Weighted clusters for the spin-1/2 Heisenberg model on the bilayer honeycomb lattice, J = (1, 0.3)

Spins 1/2 sit on the infinite bilayer honeycomb lattice. Its 2D cell has four sites (A1 to A4), and A2(−1,0) is A2 shifted by (−1,0) cells. Each cell's eight bonds form two symmetry classes:
class 1, J₁ = 1: A1–A2, A1–A2(−1,0), A1–A2(0,−1), A3–A4, A3–A4(1,0), A3–A4(0,1) (in a layer, making separate nets)
class 2, J₂ = 0.3: A1–A4, A2–A3 (rungs, making dimers)
H = Σ J Sᵢ·Sⱼ counts each bond once, with ħ = 1. Bound the ground-state energy per site, e.

Bounds are rounded outwards (lower ones down, upper ones up). Unless stated otherwise, gaps and percentages come from the printed numbers.

Let c₁, c₂ be the means of ⟨S·S⟩ over each class. Then e = 1.5 c₁ + 0.15 c₂. Adding angular momenta shows 3c₁ ≥ −5/4 on a three-arm star (A1, A2, A2(−1,0), A2(0,−1)) and 3c₁ + c₂ ≥ −3/2 on a four-arm star (A1, A2, A4, A2(−1,0), A2(0,−1)). Multiplying by 0.35 and 0.15 and summing gives e ≥ −0.6625.

Any state bounds e from above. These repeat a unit along the given cell vectors, perhaps with commuting or disjoint gates on top, so that interval arithmetic can evaluate them on the infinite lattice.
optimized unit | repeated by | e ≤
four unentangled spins | (1,0) (0,1) | −0.4125 + 10⁻⁶
four spins with 8 commuting gates exp(−iθSᶻSᶻ), one a bond, in local axes | (1,0) (0,1) | −0.5472
two 10-site clusters | (2,−3) (1,1) | −0.5243
two 10-site clusters joined by five 4-site gates | (2,−3) (1,1) | −0.5586

For Anderson's cluster bound, spread one cell's total couplings, 6 for c₁ and 0.6 for c₂, over the matching terms in a cluster, to make an operator W. Averaged over its symmetry copies, ⟨W⟩ = 4e in the ground state, so e ≥ λ/4 for its lowest eigenvalue λ. The weights can be tuned, and other terms added with weights that cancel over equivalent places, since neither changes that average. These are six of 44 clusters tried with tuned weights, each the best trade-off of bound and simplicity in its size range, except IV, picked as a weaker contrast:
I, A1 with its four neighbours: A1, A4, A2, A2(−1,0), A2(0,−1)
II, a class-2 bond with its six neighbours: A1, A4, A2, A3, A2(−1,0), A2(0,−1), A3(−1,0), A3(0,−1)
III, A1 with its four neighbours and six further sites: A1, A4, A2, A2(−1,0), A2(0,−1), A1(1,0), A1(−1,0), A1(0,1), A1(0,−1), A1(1,−1), A1(−1,1)
IV, a class-1 hexagon with six of its twelve neighbours: A1, A2, A1(1,0), A2(1,−1), A1(1,−1), A2(0,−1), A3, A4, A3(0,−1), A4(1,0), A3(1,−1), A4(1,−1)
V, A1 with its four neighbours and eight further sites: A1, A2, A4, A2(−1,0), A2(0,−1), A3(−1,0), A3(0,−1), A1(1,−1), A1(−1,1), A1(−1,0), A1(0,−1), A1(1,0), A1(0,1)
VI, A1 with its four neighbours and nine further sites: A1, A4, A2, A2(−1,0), A2(0,−1), A3, A3(−1,0), A3(0,−1), A1(1,0), A1(−1,0), A1(0,1), A1(0,−1), A1(1,−1), A1(−1,1)

The table has certified lower bounds on e, with the number of free weights in brackets. The gap is from a row's best bound to the best trial state's energy, relative to that energy's magnitude, 0.5586.
cluster | sites | bonds by class | equal weights | tuned weights | added pair terms | added four-site terms | gap | seconds
I | 5 | 3+1 | −0.6492 | none free | none free | none free | 16% | <0.1
II | 8 | 6+4 | −0.6728 | −0.6390 (1) | none free | none free | 14% | 0.2
III | 11 | 9+1 | −0.6719 | −0.6166 (1) | −0.6071 (4) | −0.6054 (17) | 8.4% | 0.6
IV | 12 | 12+6 | −0.7081 | none free | none free | none free | 27% | 0.1
V | 13 | 11+3 | −0.6511 | −0.6085 (6) | −0.5917 (32) | not run | 5.9% | 4
VI | 14 | 12+4 | −0.6318 | −0.6055 (3) | −0.5897 (10) | not run | 5.6% | 3
On VI, tuned weights close 36% of the gap from −0.6318 and added pair terms 22%. The 11 sites of III beat the 12 of IV by 0.1027.

Number the sites of VI from 1 to 14. Each row's terms share its weight evenly.
for | terms | equal weight | mean in a ground state of that W | tuned weight
c₁ | 1–3, 1–4, 1–5 | 1.5 | −0.305 | 3.5
c₁ | 2–6, 2–7, 2–8 | 1.5 | −0.412 | 0.3
c₁ | 3–9, 3–11, 4–10, 4–14, 5–12, 5–13 | 3 | −0.448 | 2.2
c₂ | 1–2 | 0.15 | −0.169 | 0.3
c₂ | 3–6, 4–7, 5–8 | 0.45 | −0.182 | 0.3
Equal weights let c₁ be −0.448 on 3–9 but −0.305 on the equivalent 1–3. Tuning gives these two terms the weights 0.37 and 1.2, and both means become −0.383 in a mixture of the tuned W's lowest states. For total Sᶻ = 1, 2, 3, 4, 5, W's lowest levels are −2.4220, −2.4220, −2.4220, −2.1595, −1.5729, and no other sector goes below the least of them. With these rounded weights, interval Cholesky factorization proves W ≥ −2.4221, so e ≥ −0.6056. The table's −0.6055 comes from a separate certificate, with the weights tuned to seven decimals.

That optimum still tells apart operators that the lattice makes equivalent. Added terms equalize the sets (a), (b) and (c) in turn.
set | added terms | mean just before its turn | weight
(a) | S·S on 1–9, 1–10, 1–11, 1–12, 1–13, 1–14 | 0.194 | −0.65
(a) | S·S on 3–4, 3–5, 4–5 | 0.198 | −0.14
(a) | S·S on 6–7, 6–8, 7–8 | 0.249 | 0.06
(a) | S·S on 9–11, 10–14, 12–13 | 0.250 | 0.73
(a) | S·S on 9–13, 10–12, 11–14 | 0.223 | 0
(b) | S·S on 1–6, 1–7, 1–8 | 0.164 | −0.28
(b) | S·S on 2–3, 2–4, 2–5 | 0.165 | −0.25
(b) | S·S on 6–9, 6–11, 7–10, 7–14, 8–12, 8–13 | 0.199 | 0.53
(c) | S·S on 2–9, 2–10, 2–11, 2–12, 2–13, 2–14 | −0.184 | −0.19
(c) | S·S on 3–7, 3–8, 4–6, 4–8, 5–6, 5–7 | −0.174 | 0.19
The five earlier weights are now 3.25, 0.11, 2.64, 0.16, 0.44. With this rounding, W ≥ −2.3591, so e ≥ −0.5898, a gain of 0.0158. With unrounded weights, the three steps bring 77%, 22% and 1% of the gain. The table's −0.5897 comes from a separate certificate, with the weights tuned to seven decimals.

The best lower bound is the table's entry for VI with added pair terms, whose certificate isn't printed. So −0.5897 ≤ e ≤ −0.5586, which is 0.1461 to 0.1772 below the unentangled state's −0.4125. Quantum Monte Carlo on 896 sites at temperature 1/40 gives an uncertified −0.5672 ± 0.0001, 72% of the way from the lower bound to the upper.
uncertified mean | optimum of cluster VI | best trial state | difference × coefficient in e
c₁ | −0.3722 | −0.3565 | 0.0236
c₂ | −0.2088 | −0.1592 | 0.0074
The last column adds up to 0.0310, which differs from cluster VI's gap of 0.0311 owing to rounding.

Retuning cluster V, without added terms, at other values of J₂ gives these bounds, beside its uncertified means:
J₂ | e ≥ | c₁ | c₂
−0.3 | −0.6040 | −0.38 | 0.19
−0.1 | −0.5873 | −0.39 | 0.14
0.1 | −0.5887 | −0.39 | −0.17
0.5 | −0.6336 | −0.38 | −0.28
0.7 | −0.6636 | −0.37 | −0.32
1.1 | −0.7370 | −0.34 | −0.41
Used as a trial state at another J₂, the original ground state has energy e + (0.5 c₂)(J₂ − 0.3), which can't be below that row's bound. Since e ≤ −0.5586, J₂ = 1.1 gives c₂ ≥ (−0.7370 + 0.5586)/0.4 ≥ −0.446 and J₂ = −0.1 gives c₂ ≤ (−0.5873 + 0.5586)/(−0.2) ≤ 0.144.